Is Seidl's plan optimal for three electrons with a softened Coulomb repulsion?

On a continuous line, the unit cells from x = 0 to 7 have constant densities ρ = A 0.2, B 0.25, C 0.3, D 0.35, E 0.5, F 0.6, G 0.8. Pairs at distance d repel with w = 1/√(d² + 16). V is the least mean repulsion of any plan, a joint distribution of the 3 positions with density ρ.

Bounds on V are rounded outwards (lower ones down, upper ones up), and percentages come from the printed numbers. Numbers after “at least” are rounded down, and those after “within” up, as is the constant κ.

With ∫xρ = 13.2 and ∫x²ρ = 69.10, the mean d² of a pair is at most (69.10 − 174.24/3) ≈ 11.0, which would need a fixed centre of mass. As w is falling and convex in d², V ≥ 0.577.

The running totals of ρ are 0.2, 0.45, 0.75, 1.1, 1.6, 2.2, 3. Seidl's plan puts particles where they reach t, t + 1 and t + 2, for t uniform in (0, 1), moving linearly through
t | positions | repulsion, at the unrounded positions
0 | 0, 3.71, 5.67 | 0.552
0.1 | 0.5, 4, 5.83 | 0.565
0.2 | 1, 4.2, 6 | 0.579
0.45 | 2, 4.7, 6.31 | 0.609
0.6 | 2.5, 5, 6.5 | 0.623
0.75 | 3, 5.25, 6.69 | 0.637
1 | 3.71, 5.67, 7 | 0.655
Integrating over t gives V ≤ 0.6100161. The plan would be optimal if w were convex in d, but w is concave below d ≈ 2.83. The tangent at d = 5.09 stays under w down to 0, and using it on that stretch makes w convex and gives V ≥ 0.5884980. The two differ because neighbours come within 1.34.

A plan on cell centres becomes a continuous one, with the same distances, when all particles slide together across their cells. This one gives V ≤ 0.6086:
probability | cells | d | repulsion, rounded
0.2 | AFF | 5, 5, 0 | 0.15617 + 0.15617 + 0.25000 = 0.56234
0.25 | BEG | 3, 5, 2 | 0.20000 + 0.15617 + 0.22361 = 0.57978
0.1 | CEG | 2, 4, 2 | 0.22361 + 0.17678 + 0.22361 = 0.62400
0.2 | CFG | 3, 4, 1 | 0.20000 + 0.17678 + 0.24254 = 0.61932
0.1 | DDG | 0, 3, 3 | 0.25000 + 0.20000 + 0.20000 = 0.65000
0.15 | DEG | 1, 3, 2 | 0.24254 + 0.20000 + 0.22361 = 0.66615

For a lower bound, take any plan and round each coordinate up or down at random, independently and without bias, to a mesh of spacing h. That adds a variance of h²/6 on average, so if w″ ≤ κ the repulsion rises by at most κh²/6 for each pair, or κh²/2 in all. Here w″ peaks at d² = 24, and κ = 0.00317 suffices. Whatever the plan, each cell's weight goes equally to its ends, giving node occupations m. So for any potential u on the nodes, the rounded plan costs at least the mesh bound, Σmu + min(repulsion − Σu), minimized over all their configurations. For h = 1, with an optimal u rounded:
x = 0, 1, 2, 3, 4, 5, 6, 7: m = 0.1, 0.225, 0.275, 0.325, 0.425, 0.55, 0.7, 0.4; u = 0, 0.0381, 0.0819, 0.1284, 0.1591, 0.1637, 0.148, 0.1062
Rounded down, Σmu is 0.37655 and the minimum is 0.2256, with particles at 3, 6 and 6.

Finer meshes, with upper bounds from sliding plans across cells of side h (the best of which stands for V in gap/V), give
h | nodes | mesh bound | κh²/2, rounded up | V ≥ | V ≤ | gap/V | time
1 | 8 | 0.6021 | 0.0016 | 0.6005 | 0.6086 | 1.3% | 0.01 s
1/2 | 15 | 0.60447 | 0.00040 | 0.60407 | 0.60586 | 0.30% | 0.01 s
1/4 | 29 | 0.60498 | 0.00010 | 0.60488 | 0.60536 | 0.079% | 0.02 s
1/8 | 57 | 0.605116 | 0.000025 | 0.605091 | 0.605208 | 0.019% | 0.05 s
1/16 | 113 | 0.6051494 | 0.0000062 | 0.6051432 | 0.6051725 | 0.0048% | 0.2 s
1/32 | 225 | 0.6051583 | 0.0000016 | 0.6051567 | 0.6051641 | 0.0012% | 1 s

In the finest mesh plan, particles can coincide, and the centre of mass has variance 0.11, against 0.44 in Seidl's. A particle's mean distance to its nearest neighbour, by its cell, is (uncertified)
cell | A | B | C | D | E | F | G
Seidl's plan | 3.48 | 2.95 | 2.49 | 2.04 | 1.68 | 1.56 | 1.53
mesh plan | 4.41 | 3.94 | 2.23 | 0.56 | 1.39 | 0.57 | 1.91

The best of these bounds are 0.6051567 ≤ V ≤ 0.6051641, so Seidl's plan is too high by at least 0.80%. Changing the range in w = 1/√(d² + s), and taking the better of the mesh h = 1/16 and the bounds from Seidl's plan:
s | V ≥ | V ≤ | Seidl's plan | which is
1 | 1.1200 | 1.1201 | 1.1201 | optimal, as the tangent at d = 1.28 leaves w unchanged at all its distances
6.25 | 0.81167 | 0.81175 | 0.81331 | too high by at least 0.19%
42.25 | 0.41650 | 0.41652 | 0.41946 | too high by at least 0.70%
144 | 0.24141 | 0.24142 | 0.24221 | too high by at least 0.32%